Checking a proposed bound for a Kitaev–Γ model on a triangle with a tail

Each site has a spin ½ with Pauli matrices X, Y, Z, and a string is a product of these. A bound on the lowest eigenvalue E₀ is claimed by adding the numbered lines. Is the proof sound, and is the claim true?
  (a) H = −Z₁Z₂ − 2X₁X₃ − 2Y₂Y₃ − Z₃Z₄ + X₁Y₂ + Y₁X₂ + 2Y₁Z₃ + 2Z₁Y₃ + 2X₂Z₃ + 2Z₂X₃ + X₃Y₄ + Y₃X₄
    (1) −2X₁X₃ + 2Y₁Z₃ + 2Z₁Y₃ ≥ −2, as the strings commute, and their product keeps the three terms from all being negative
    (2) Y₁X₂ ≥ −1
    (3) −Z₁Z₂ ≥ −1
    (4) X₁Y₂ ≥ −1
    (5) 2Z₂X₃ + Y₃X₄ ≥ −√5, as these anticommute
    (6) 2X₂Z₃ + X₃Y₄ ≥ −√5, as these anticommute
    (7) −2Y₂Y₃ − Z₃Z₄ ≥ −√5, as these anticommute
    Claim: E₀ ≥ −5 − 3√5
  (b) H = −4X₁X₂ − 2Z₁Z₃ − 2Y₂Y₃ − X₃X₄ + 2Y₁Z₂ + 2Z₁Y₂ + 2X₁Y₃ + 2Y₁X₃ + 2X₂Z₃ + 2Z₂X₃ + 2Y₃Z₄ + 2Z₃Y₄
    (1) 2Y₁Z₂ + 2Y₁X₃ + 2Z₂X₃ ≥ −2, as one term is frustrated
    (2) −4X₁X₂ − 2Z₁Z₃ − 2Y₂Y₃ ≥ −4, as when one string is ±1 the rest have mean 0
    (3) 2Z₁Y₂ + 2X₂Z₃ + 2X₁Y₃ ≥ −2, as when one string is ±1 the rest have mean 0
    (4) −X₃X₄ ≥ −1
    (5) 2Y₃Z₄ ≥ −2
    (6) 2Z₃Y₄ ≥ −2
    Claim: E₀ ≥ −13

Proved bounds are rounded outwards (lower ones down, upper ones up). Percentages come from the rounded numbers as printed.

(a) Line by line:
(1) (−X₁X₃)(Y₁Z₃) = −Z₁Y₃, so when the first two terms are negative the third is negative too. The least value is −6, not −2.
(2) (Y₁X₂)² = 1, so the minimum is −1.
(3) (−Z₁Z₂)² = 1, so the minimum is −1.
(4) (X₁Y₂)² = 1, so the minimum is −1.
(5) (2Z₂X₃ + Y₃X₄)² = 5, so the minimum is −√5.
(6) (2X₂Z₃ + X₃Y₄)² = 5, so the minimum is −√5.
(7) (−2Y₂Y₃ − Z₃Z₄)² = 5, so the minimum is −√5.
The left sides add up to H. With line (1) corrected, the argument proves only E₀ ≥ −6 − 1 − 1 − 1 − √5 − √5 − √5 = −9 − 3√5 ≥ −15.7083, against the claimed −5 − 3√5 ≈ −11.7082.

For an upper bound, take these blocks side by side (unnormalized, with Z = 1 on ↑):
  (4 − 5i)|↑↑↑⟩ + (−6 − i)|↑↑↓⟩ − 7|↑↓↑⟩ + (−5 + 5i)|↑↓↓⟩ − 2i|↓↑↑⟩ + (−1 − i)|↓↑↓⟩ + (−5 + 4i)|↓↓↑⟩ + (−6 + i)|↓↓↓⟩ on sites 1, 2 and 3, with ⟨X₃⟩ = 104/261, ⟨Y₃⟩ = −104/261, ⟨Z₃⟩ = 1/29, ⟨X₁Y₂⟩ = −10/29, ⟨X₁X₃⟩ = ⟨Y₂Y₃⟩ = 20/29, ⟨Y₁X₂⟩ = 2/87, ⟨Y₁Z₃⟩ = ⟨X₂Z₃⟩ = −44/87, ⟨Z₁Z₂⟩ = 17/87, ⟨Z₁Y₃⟩ = ⟨Z₂X₃⟩ = −172/261
  3|↑⟩ + (2 − 2i)|↓⟩ on site 4, with ⟨X₄⟩ = 12/17, ⟨Y₄⟩ = −12/17, ⟨Z₄⟩ = 1/17
A term's mean is the product of its parts' means in the blocks. This gives ⟨H⟩ = −17/87 − 2·(20/29) − 2·(20/29) − (1/29)·(1/17) − 10/29 + 2/87 + 2·(−44/87) + 2·(−172/261) + 2·(−44/87) + 2·(−172/261) + (104/261)·(−12/17) + (−104/261)·(12/17) ≤ −8.4994. That does not contradict the claim.

On any set of mutually anticommuting strings P, Σ⟨P⟩² ≤ 1, because the operator Σ⟨P⟩P has the mean Σ⟨P⟩² and squares to that same number. These inequalities can be added with weights. The weighted sets
  1 × {X₁Y₂, Y₁Z₃, Z₂X₃}
  1 × {Y₁X₂, Z₁Y₃, Z₂X₃}
  1 × {Z₁Z₂, Y₂Y₃, Y₁Z₃}
  1 × {X₁X₃, X₂Z₃, Y₃X₄}
  1 × {X₁X₃, Y₂Y₃, Z₃Z₄}
  1 × {Z₁Y₃, X₂Z₃, X₃Y₄}
add up to ⟨Z₁Z₂⟩² + 2⟨X₁X₃⟩² + 2⟨Y₂Y₃⟩² + ⟨Z₃Z₄⟩² + ⟨X₁Y₂⟩² + ⟨Y₁X₂⟩² + 2⟨Y₁Z₃⟩² + 2⟨Z₁Y₃⟩² + 2⟨X₂Z₃⟩² + 2⟨Z₂X₃⟩² + ⟨X₃Y₄⟩² + ⟨Y₃X₄⟩² ≤ 6. By Cauchy–Schwarz, with each squared coupling divided by its coefficient in that sum,
  ⟨H⟩² ≤ 6·(1 + 4/2 + 4/2 + 1 + 1 + 1 + 4/2 + 4/2 + 4/2 + 4/2 + 1 + 1) = 108,
so E₀ ≥ −6√3 ≥ −10.3924. The claim is true, though its proof was not sound.

Hence −10.3924 ≤ E₀ ≤ −8.4994, a gap of 22% of the trial energy's depth below the spectrum's mean (at 0). Numerically (uncertified) E₀ ≈ −9.2078, so the lower bound has 63% of the slack.

(b) Line by line:
(1) (Y₁Z₂)(Y₁X₃) = Z₂X₃, so when the first two terms are negative the third is positive. The cheapest term to give up leaves −2.
(2) (−4X₁X₂ − 2Z₁Z₃ − 2Y₂Y₃)² = 24, so the minimum is −2√6, not −4. It is reached where no one string is ±1.
(3) (2Z₁Y₂ + 2X₂Z₃ + 2X₁Y₃)² = 12, so the minimum is −2√3, not −2. It is reached where no one string is ±1.
(4) (−X₃X₄)² = 1, so the minimum is −1.
(5) (2Y₃Z₄)² = 4, so the minimum is −2.
(6) (2Z₃Y₄)² = 4, so the minimum is −2.
The left sides add up to H. With lines (2) and (3) corrected, the argument proves only E₀ ≥ −2 − 2√6 − 2√3 − 1 − 2 − 2 = −7 − 2√3 − 2√6 ≥ −15.3631, against the claimed −13.

For an upper bound, start from the state with X₁X₂ = 1, Z₁Y₂ = Y₃Z₄ = Z₃Y₄ = −1. With c = cos θ and s = sin θ, U = exp(iθG/2) has U†PU = cP + i·sPG if P anticommutes with G. Apply U in turn for
  G = X₂X₃Z₄, c₁ = 24/25, s₁ = −7/25
  G = X₁Z₂Y₃, c₂ = 24/25, s₂ = −7/25
  G = Y₁Y₂Y₃, c₃ = 24/25, s₃ = −7/25
  G = Y₁X₂Z₃, c₄ = 24/25, s₄ = 7/25
Only products of the fixed strings have nonzero means in the starting state, so ⟨X₁X₂⟩ = c₂c₄ = 576/625, ⟨Z₁Z₃⟩ = c₂s₄ = 168/625, ⟨Y₂Y₃⟩ = −s₂ = 7/25, ⟨X₃X₄⟩ = c₁c₂c₃c₄ = 331776/390625, ⟨Y₁Z₂⟩ = −c₁c₂c₃c₄ = −331776/390625, ⟨Z₁Y₂⟩ = −c₁c₃ = −576/625, ⟨X₁Y₃⟩ = c₁s₃ = −168/625, ⟨Y₁X₃⟩ = c₁c₂s₃s₄ = −28224/390625, ⟨X₂Z₃⟩ = s₁ = −7/25, ⟨Z₂X₃⟩ = −s₁s₂ = −49/625, ⟨Y₃Z₄⟩ = −c₁c₄ = −576/625, ⟨Z₃Y₄⟩ = −c₂c₃ = −576/625. This gives ⟨H⟩ = −4·(576/625) − 2·(168/625) − 2·(7/25) − 331776/390625 + 2·(−331776/390625) + 2·(−576/625) + 2·(−168/625) + 2·(−28224/390625) + 2·(−7/25) + 2·(−49/625) + 2·(−576/625) + 2·(−576/625) ≤ −14.2605. That is below the claimed bound, so the claim is false.

Hence −15.3631 ≤ E₀ ≤ −14.2605, a gap of 7.7% of the trial energy's depth below the spectrum's mean (at 0). Numerically E₀ ≈ −14.3387, so the lower bound has 93% of the slack.